Ground state of a quantum graph with one independent loop and six Dirichlet ends

The wires are AB, AD, BC, CF, CL, DE, DG, EH, HI, IJ, IL, JK, AO, BO, EO, HO, JO, LO of length 1. On each, the Hamiltonian is −d²/dx². At an end marked O, ψ = 0. At the vertices A to L, ψ is continuous and its outgoing slopes add up to zero. Bound the lowest level λ₁.

Bounds are rounded outwards (lower ones down, upper ones up), and the tabulated energies are rounded up. Gaps come from the printed bounds.

The total length is 18, and cutting CF, DG or JK would isolate a part from O, so rearrangement onto an interval with one free end gives λ₁ ≥ π²/1296 ≥ 0.00761.

The torsion function w solves −w″ = 1. Its vertex values, named after the vertices, obey Σ(own − neighbour's)/ℓ = Σℓ/2, summed over a vertex's wires, of lengths ℓ:

6A − 2B − 2D = 3
−2A + 6B − 2C = 3
−2B + 6C − 2F − 2L = 3
−2A + 6D − 2E − 2G = 3
−2D + 6E − 2H = 3
−2C + 2F = 1
−2D + 2G = 1
−2E + 6H − 2I = 3
−2H + 6I − 2J − 2L = 3
−2I + 6J − 2K = 3
−2J + 2K = 1
−2C − 2I + 6L = 3

So (A, B, C, D, E, F, G, H, I, J, K, L) = (1036, 1053, 1502, 1434, 1004, 1709, 1641, 957, 1246, 1037, 1244, 1123)/414.

wire | ℓ | w, with x from the first end | maximum | ∫w | ∫w²
AB | 1 | 518/207 + 112x/207 − x²/2 | 2.649 at x = 112/207 | 2.60628 | 6.794
AD | 1 | 518/207 + 605x/414 − x²/2 | 3.464 at D | 3.06643 | 9.481
BC | 1 | 117/46 + 328x/207 − x²/2 | 3.628 at C | 3.16908 | 10.142
CF | 1 | 751/207 + x − x²/2 | 4.128 at F | 3.96135 | 15.715
CL | 1 | 751/207 − 86x/207 − x²/2 | 3.628 at C | 3.25362 | 10.657
DE | 1 | 239/69 − 223x/414 − x²/2 | 3.464 at D | 109/36 | 9.259
DG | 1 | 239/69 + x − x²/2 | 3.964 at G | 3.79710 | 14.440
EH | 1 | 502/207 + 80x/207 − x²/2 | 2.500 at x = 80/207 | 2.45169 | 6.013
HI | 1 | 319/138 + 248x/207 − x²/2 | 3.010 at I | 2.74396 | 7.571
IJ | 1 | 623/207 − x/207 − x²/2 | 3.010 at I | 2.84058 | 8.092
IL | 1 | 623/207 + 14x/69 − x²/2 | 3.030 at x = 14/69 | 53/18 | 8.678
JK | 1 | 1037/414 + x − x²/2 | 3.005 at K | 2.83816 | 8.077
AO | 1 | 518/207 − 829x/414 − x²/2 | 2.502 at A | 1.33454 | 2.304
BO | 1 | 117/46 − 47x/23 − x²/2 | 117/46 at B | 1.35507 | 2.377
EO | 1 | 502/207 − 797x/414 − x²/2 | 2.425 at E | 1.29589 | 2.171
HO | 1 | 319/138 − 125x/69 − x²/2 | 2.312 at H | 57/46 | 1.982
JO | 1 | 1037/414 − 415x/207 − x²/2 | 2.505 at J | 1.33575 | 2.308
LO | 1 | 1123/414 − 458x/207 − x²/2 | 2.713 at L | 1.43961 | 2.687

For a positive function, the least value of −w″/w is a lower bound (Barta), so λ₁ ≥ 1/max w ≥ 0.2422. As a trial state, w gives λ₁ ≤ ∫w/∫w² ≈ 44.700/128.75, at most 0.3472.

Grounding one more vertex (ψ = 0 there) gives a lowest level of at most λ₂. The new torsion function peaks at 3.443 for A, 3.274 for B, 3.530 for C, 3.710 for D, 3.855 for E, 3.741 for F, 3.913 for G, 34/9 for H, 3.581 for I, 42/11 for J, 3.982 for K and 3.665 for L. With B grounded it has A = 1513/1062, C = 2159/1062, D = 491/177, E = 2255/1062, F = 1345/531, G = 1159/354, H = 371/177, I = 1415/531, J = 2477/1062, K = 1504/531, L = 1097/531 and peaks at G, so Barta gives λ₂ ≥ 0.305.

With more digits, the energy of w is 44.7005/128.750 ≈ 0.347188, and its variance is 18/128.750 − 0.347188² ≈ 0.01927. Temple's inequality needs λ₂ above that energy, so 0.305 is of no use with w. Each further step solves −v″ = w and replaces w by v. The table gives its energy and variance, and Temple's bound both with λ₂ ≥ 0.305 and with λ₂ ≥ 0.541, which an exact count of levels proves.

step | upper | variance | lower, with 0.305 | with 0.541 | smaller gap/upper | time so far
1 | 0.3472 | 0.01927 | no bound | 0.2477 | 29% | <1 ms
2 | 0.3414 | 0.00041 | no bound | 0.3393 | 0.62% | 3 ms
3 | 0.340661 | 7.9×10⁻⁵ | no bound | 0.34026 | 0.12% | 6 ms
4 | 0.34048 | 2.1×10⁻⁵ | no bound | 0.34037 | 0.032% | 8 ms